Young-diagram inequalities for the SU(5) distorted diamond chain

For each n ∈ ℤ, the sites aₙ, bₙ and cₙ have five states (colours), P swaps two sites, and

H = Σₙ [4 [P(aₙ, bₙ) + P(cₙ, aₙ₊₁)] + P(bₙ, cₙ) + 8 [P(aₙ, cₙ) + P(bₙ, aₙ₊₁)]].

Bound the ground-state energy per cell, e, in exact rationals.

Bounds are rounded outwards (lower ones down, upper ones up), but values after ≈ are rounded to the nearest. The gap and percentages come from the printed bounds.

Averaged over n, let x = ⟨P(aₙ, bₙ) + P(cₙ, aₙ₊₁)⟩/2, y = ⟨P(bₙ, cₙ)⟩ and z = ⟨P(aₙ, cₙ) + P(bₙ, aₙ₊₁)⟩/2, so that e = 8x + y + 16z. A block here is two groups of sites, with one coupling inside each and one between them. The sum P(A) of all swaps in a group equals Σ(column − row) over the boxes of its Young diagram, which has at most five rows and is written by row lengths. The swaps across are P(A; B) = P(A ∪ B) − P(A) − P(B), and α⊗β → γ gives the diagrams of A, B and A ∪ B. A block's lowest level, averaged over its images under the lattice's symmetries, is a linear inequality on the means, and a linear program combines these.

Single bonds give x ≥ −1, y ≥ −1 and z ≥ −1, so e ≥ −8 − 1 − 16 = −25. Such blocks of three, four, five or six gain nothing in x, y and z alone.

Bring in the uncoupled p = ⟨P(aₙ, aₙ₊₁)⟩, which must cancel in the end:
- 2P(a₁, b₁; c₁) − P(a₁, b₁) is least for [11]⊗[1] → [111], at 2(−3 + 1) − (−1) = −3, tied with [2]⊗[1] → [21], so −x + 2y + 2z ≥ −3.
- 2P(a₁, a₂; b₁) − P(a₁, a₂) is least for [11]⊗[1] → [111], at 2(−3 + 1) − (−1) = −3, tied with [2]⊗[1] → [21], so 2x + 2z − p ≥ −3.
- P(a₁, b₁, c₁, b₂, c₂; a₂) is least for [2111]⊗[1] → [21111], at −9 + 5 = −4, so 2x + 2z + p ≥ −4.
Then e = (1/2)(−x + 2y + 2z) + (17/8)(2x + 2z − p) + (17/8)(2x + 2z + p) + (13/2)z ≥ −3/2 − 51/8 − 17/2 − 13/2 = −183/8 = −22.875. An optimal point is x = −3/4, y = −7/8, z = −1, p = −1/2.

Bring in the uncoupled q = ⟨P(cₙ, bₙ₊₁)⟩, r = ⟨P(bₙ, bₙ₊₁) + P(cₙ, cₙ₊₁)⟩/2 and t = ⟨P(bₙ, cₙ₊₁)⟩, which must cancel in the end:
- 4P(b₁, c₁, b₂, c₂; a₂) − P(b₁, c₁, b₂, c₂) is least for [1111]⊗[1] → [11111], at 4(−10 + 6) − (−6) = −10, tied with [211]⊗[1] → [2111], [31]⊗[1] → [311] and [4]⊗[1] → [41], so 8x − 2y + 8z − q − 2r − t ≥ −10.
- P(a₁, c₁, a₂, b₂, c₂; b₁) is least for [2111]⊗[1] → [21111], at −9 + 5 = −4, so x + y + z + r + t ≥ −4.
- P(a₁, c₁, b₂, c₂; b₁, a₂) − P(b₁, a₂) is least for [1111]⊗[2] → [21111], at (−9 + 6 − 1) − 1 = −5, tied with [211]⊗[11] → [21111], [211]⊗[2] → [2211] and [22]⊗[2] → [222], so 3x + y + p + r + t ≥ −5.
- P(a₁, b₂, c₂; b₁, c₁, a₂) is least for [111]⊗[21] → [21111], at −9 + 3 − 0 = −6, tied with [21]⊗[111] → [21111], so 2x + 2z + p + q + 2r + t ≥ −6.
- 2P(c₁, c₂; b₁) − P(c₁, c₂) is least for [11]⊗[1] → [111], at 2(−3 + 1) − (−1) = −3, tied with [2]⊗[1] → [21], so 2y − r + 2t ≥ −3.
- 2P(b₁, c₂; a₂) − P(b₁, c₂) is least for [11]⊗[1] → [111], at 2(−3 + 1) − (−1) = −3, tied with [2]⊗[1] → [21], so 4z − t ≥ −3.
Then e = (39/70)(8x − 2y + 8z − q − 2r − t) + (58/105)(x + y + z + r + t) + (16/105)(3x + y + p + r + t) + (149/210)(2x + 2z − p) + (39/70)(2x + 2z + p + q + 2r + t) + (74/105)(2y − r + 2t) + (74/35)(4z − t) ≥ −39/7 − 232/105 − 16/21 − 149/70 − 117/35 − 74/35 − 222/35 = −1573/70 ≈ −22.4714. An optimal point is x = −53/70, y = −61/70, z = −34/35, p = −16/35, q = −6/35, r = −18/35, t = −31/35.

All two-group blocks of up to six among seven consecutive sites (ordered a₁, b₁, c₁, a₂, …), with 12 unknowns, give e ≥ −89/4 = −22.25 from 9 inequalities, a separate certificate that is not printed. The uncoupled p, q, r and t were picked with hindsight, by trying subsets of the means in this program's certificate.

From above, take products of antisymmetrized blocks. A swap is −1 inside one, and between blocks its mean is the chance of equal colours. Periods of 1, 2, 3 and 4 cells were searched.
- Single sites, repeated every cell: give colour 1 to a₁, colour 2 to b₁ and colour 3 to c₁. Then x = 0, y = 0 and z = 0, so e ≤ 0.
- Pairs, repeated every four cells: antisymmetrize a₁c₁ in colours {1, 2}, b₁a₂ in colours {3, 4}, b₂c₂ in colours {1, 2}, a₃c₃ in colours {3, 4}, b₃a₄ in colours {1, 2} and b₄c₄ in colours {3, 4}. Then x = 0, y = (2×0 − 2×1)/4 = −1/2 and z = (−4×1 + 4×0)/8 = −1/2, so e ≤ −17/2 = −8.5.
- Up to five sites, repeated every three cells: antisymmetrize a₁b₁c₁a₂c₂ in a singlet and b₂a₃b₃c₃ in colours {1, 2, 3, 4}. Then x = (−3×1 + 3×1/5)/6 = −2/5, y = (−2×1 + 1/5)/3 = −3/5 and z = (−5×1 + 1/5)/6 = −4/5, so e ≤ −83/5 = −16.6.

Numerically, weighted clusters of 7 sites certify e ≥ −21.258 (0.2 s for the best cluster tried), and a matrix-product state of bond dimension 32 certifies e ≤ −18.566 (38 s). The gap between the rational bounds −89/4 (from all two-group blocks) and −83/5 is 5.65, about 24% of the best upper bound's depth below the infinite-temperature energy of 5.

The matrix-product state has x = −0.484, y = −0.742, z = −0.872, p = −0.124, q = 0.290, r = −0.039 and t = −0.556 (uncertified).